Two-electron density-matrix bounds for HSiF⁺ with F–Si–H at 90°, (9e, 8o)

The model geometry is Cs, with these bond lengths in Å: Si–F 1.57; Si–H 1.52. Angle: H–Si–F 114°. From there the angle F–Si–H is set to 90°. H is the Coulomb Hamiltonian of 9 electrons in the 8 natural orbitals of a ²A′ CASSCF/cc-pVDZ solution, with 7 inner orbitals (6 a′, 1 a″) kept full. This finite model is defined by its integrals in double precision, and its lower bounds say nothing about the continuum.

Orbitals (Cs labels; main atomic weights; outer means beyond the valence shells):
1 (a′): F 2s
2 (a′): F 2p
3 (a′): σ(Si–F); F 2p 79%, Si 3p 11%
4 (a″): F 2pπ
5 (a′): on Si; Si 3p 51%, Si 3s 31%
6 (a″): partly outer F p
7 (a′): partly outer
8 (a′): outer F p

The determinant Φ with occupations |22221000⟩ and unpaired spins up lies at −388.6107 hartree. E is H's lowest doublet eigenvalue, in millihartree (mEh) from there, and −E will be called the correlation energy. How closely does each positivity condition bound E, and what does it forbid?

Energy bounds are rounded outwards (lower ones down, upper ones up). The gaps and percentages that follow come from the printed numbers, and are rounded down where marked ≥.

⟨H⟩ is linear in the one- and two-electron density matrices (the moments), so its minimum under conditions that every state obeys is a lower bound, here certified in interval arithmetic. The minimizing moments are called the optimum. With annihilators a, occupations n = a†a and their total N, ⟨B†B⟩ ≥ 0 for any linear combination B of monomials aa (D), a†a† (Q) or a†a (G). For aaa (T1) or a†aa (T2), the three-electron terms cancel in ⟨B†B + BB†⟩ ≥ 0. With S_z = S = 1/2, the sum rules are ⟨X(N↑ − 5)⟩ = ⟨X(N↓ − 4)⟩ = ⟨XS₊⟩ = 0 for X = 1 or a†a. They fix 10 ↑↑, 20 ↑↓ and 6 ↓↓ electron pairs, and 3, 12 and 6 hole pairs. The 1,596 distinct moments fill blocks of these sizes.
operators | A′ | A″
D, Q, ΔS_z = 0 | 40 | 24
D, Q, ΔS_z = ±1 | 16 | 12
G, ΔS_z = 0 | 80 | 48
G, ΔS_z = ±1 | 40 | 24
T1, ΔS_z = ±1/2 | 120 | 104
T1, ΔS_z = ±3/2 | 26 | 30
T2, ΔS_z = ±1/2 | 408 | 328
T2, ΔS_z = ±3/2 | 120 | 104

H couples Φ by V = 265 mEh to a function with occupations |22111110⟩ that lies Δ = 2644 above it, so those two alone reach about Δ/2 − √(V² + Δ²/4) = −26. Full CI (1,204 ²A′ functions) gives a state Ψ with the leading weights |22221000⟩ 0.968, |22111110⟩ 0.0058, |21211101⟩ 0.0048, |22201200⟩ 0.0042, |21121011⟩ 0.0038, |22021020⟩ 0.0033 and occupations 1.999, 1.982, 1.978, 1.977, 1.002, 0.023, 0.022, 0.017. Ψ proves E ≤ −106.007 and is numerically exact, so a lower bound's gap to that is its own slack. Among cheaper upper bounds, CISD (148 functions) gives −101.6, CISDT (504 functions) gives −102.5 and CISDTQ (936 functions) gives −105.896, with excitations counted by orbital occupations.

In the ladder, Pauli caps each spin orbital at one electron. An eigenvalue is the least value of a condition's mean square over B with coefficients of norm 1, and the last column has those below −10⁻⁵ of the next two conditions, at each optimum.
conditions | E ≥ | gap | gap over −E | seconds | eigenvalues
D | −7054 | 6947.993 | 6554% | 1.4 | Q −2.7, G −11
D+Pauli | −4483 | 4376.993 | 4129% | 1.3 | Q −1.0, G −5.1
DQ | −657 | 550.993 | 520% | 1.3 | G −0.92, T1 −0.20
DG | −118.25 | 12.243 | 12% | 2.1 | Q −0.020, T1 −0.018
DQG | −109.07 | 3.063 | 2.9% | 2.0 | T1 −0.00078, T2 −0.0010
DQG+T1 | −108.15 | 2.143 | 2.0% | 3.7 | T2 −0.00044
DQG+T2 | −106.214 | 0.207 | 0.20% | 25 | –
DQG+T1+T2 | −106.214 | 0.207 | 0.20% | 26 | –

D alone lets orbital 1 [F 2s] hold 4.27 electrons, and Pauli closes 37% of the D gap.

The D+Pauli optimum violates Q, for example on orbitals 1 [F 2s] and 5 [on Si]. For B = a†₁↑a†₅↑, B†B = (1−n₁↑)(1−n₅↑) = 1 − n₁↑ − n₅↑ + n₁↑n₅↑ has the rounded mean 0.000 in Ψ, but −0.962 in that optimum. In all, Q closes 87% of the D+Pauli gap. Imposing this inequality alone gives E ≥ −4431, or 1.4% of the gain from Q. All of Q on these 2 orbitals gives E ≥ −4141, or 8.9% of that gain.

The DQ optimum violates G, for example on orbitals 1 [F 2s] and 5 [on Si]. For B = a†₅↑a₁↓, B†B = n₁↓(1−n₅↑) = n₁↓ − n₁↓n₅↑ has the mean 0.001 in Ψ, but −0.042 in that optimum. In all, G closes 99.4% of the DQ gap. Imposing this inequality alone gives E ≥ −655, or 0.4% of the gain from G. All of G on these 2 orbitals gives E ≥ −655, or 0.4% of that gain.

The DG optimum violates Q, for example on orbitals 4 [F 2pπ] and 6 [partly outer F p]. Take B₁ = a†₆↑a†₆↓ and B₂ = a†₄↑a†₄↓.
rounded mean of | Ψ | DG
B₁†B₁ = (1−n₆↑)(1−n₆↓) = 1 − n₆↑ − n₆↓ + n₆↑n₆↓ | 0.9817 | 0.9815
B₂†B₂ = (1−n₄↑)(1−n₄↓) = 1 − n₄↑ − n₄↓ + n₄↑n₄↓ | 0.0047 | 0.0028
B₁†B₂ = a₆↓a₆↑a†₄↑a†₄↓ = a†₄↑a†₄↓a₆↓a₆↑ | −0.0656 | −0.0748
In the last column the cross term's size exceeds the Cauchy–Schwarz limit √(0.9815×0.0028) = 0.0524. For B = B₁ + 10B₂, ⟨B†B⟩ = 0.9815 + 100×0.0028 − 20×0.0748 = −0.2345, against 0.1397 in Ψ. In all, Q closes 75% of the DG gap. Imposing this 2×2 block alone gives E ≥ −118.09, or 1.7% of the gain from Q. All of Q on these 2 orbitals gives E ≥ −118.07, or 2.0% of that gain.

The DQG optimum violates T1, for example on orbitals 4 [F 2pπ] and 6 [partly outer F p]. For B = a₆↓a₄↓a₄↑ (braces are anticommutators), {B†, B} = n₄↑n₄↓n₆↓ + (1−n₄↑)(1−n₄↓)(1−n₆↓) = 1 − n₄↑ − n₄↓ − n₆↓ + n₄↑n₄↓ + n₄↑n₆↓ + n₄↓n₆↓ has the mean 0.0004 in Ψ, but −0.0003 in that optimum. In all, T1 closes 30% of the DQG gap. Imposing this inequality alone gains next to nothing. All of T1 on these 2 orbitals gains next to nothing.

The DQG optimum violates T2, for example on orbitals 1 [F 2s] and 6 [partly outer F p]. For B = a†₁↓a₆↑a₁↑, {B†, B} = n₁↑(1−n₁↓)n₆↑ + (1−n₁↑)n₁↓(1−n₆↑) = n₁↓ − n₁↑n₁↓ + n₁↑n₆↑ − n₁↓n₆↑ has the mean 0.00004 in Ψ, but −0.00015 in that optimum. In all, T2 closes 93% of the DQG gap. Imposing this inequality alone gains next to nothing. All of T2 on these 2 orbitals gives E ≥ −109.03, or 1.4% of the gain from T2.

T2 closes 90% of the DQG+T1 gap. Its eigenvalue −0.00044 at that optimum belongs to B = 0.33 n₃↓a₇↓ − 0.22 n₈↓a₂↓ − 0.21 a†₄↓a₆↓a₃↓ − 0.17 n₁↓a₇↓ − 0.17 a†₄↑a₆↓a₃↑ + …

The optima's moments, here and above, are uncertified. In this selection, n with no arrow counts both spins, and S is an orbital's spin.
rounded mean of | Ψ | DQG+T1+T2 | DQG+T1 | DQG | DQ
n₁ | 1.999 | 1.999 | 1.999 | 1.999 | 1.951
n₂ | 1.982 | 1.981 | 1.981 | 1.980 | 1.792
n₃ | 1.978 | 1.977 | 1.977 | 1.976 | 1.831
n₄ | 1.977 | 1.977 | 1.976 | 1.975 | 1.819
n₅ | 1.002 | 1.002 | 1.003 | 1.004 | 1.138
n₆ | 0.023 | 0.023 | 0.024 | 0.025 | 0.169
n₇ | 0.022 | 0.022 | 0.023 | 0.023 | 0.170
n₈ | 0.017 | 0.017 | 0.017 | 0.018 | 0.131
a†₆↑a†₆↓a₄↓a₄↑ | −0.066 | −0.066 | −0.066 | −0.066 | −0.279
a†₇↑a†₇↓a₃↓a₃↑ | −0.058 | −0.058 | −0.059 | −0.059 | −0.215
a†₈↑a†₈↓a₂↓a₂↑ | −0.047 | −0.047 | −0.048 | −0.049 | −0.190
S₄·S₆ | −0.009 | −0.009 | −0.010 | −0.010 | 0.002
S₃·S₇ | −0.007 | −0.007 | −0.007 | −0.007 | 0.004

So −106.214 ≤ E ≤ −106.007. CISD provably holds at least 101.6/109.07 ≥ 93.1% of the correlation energy by DQG, and 101.6/106.214 ≥ 95.6% by DQG+T1+T2.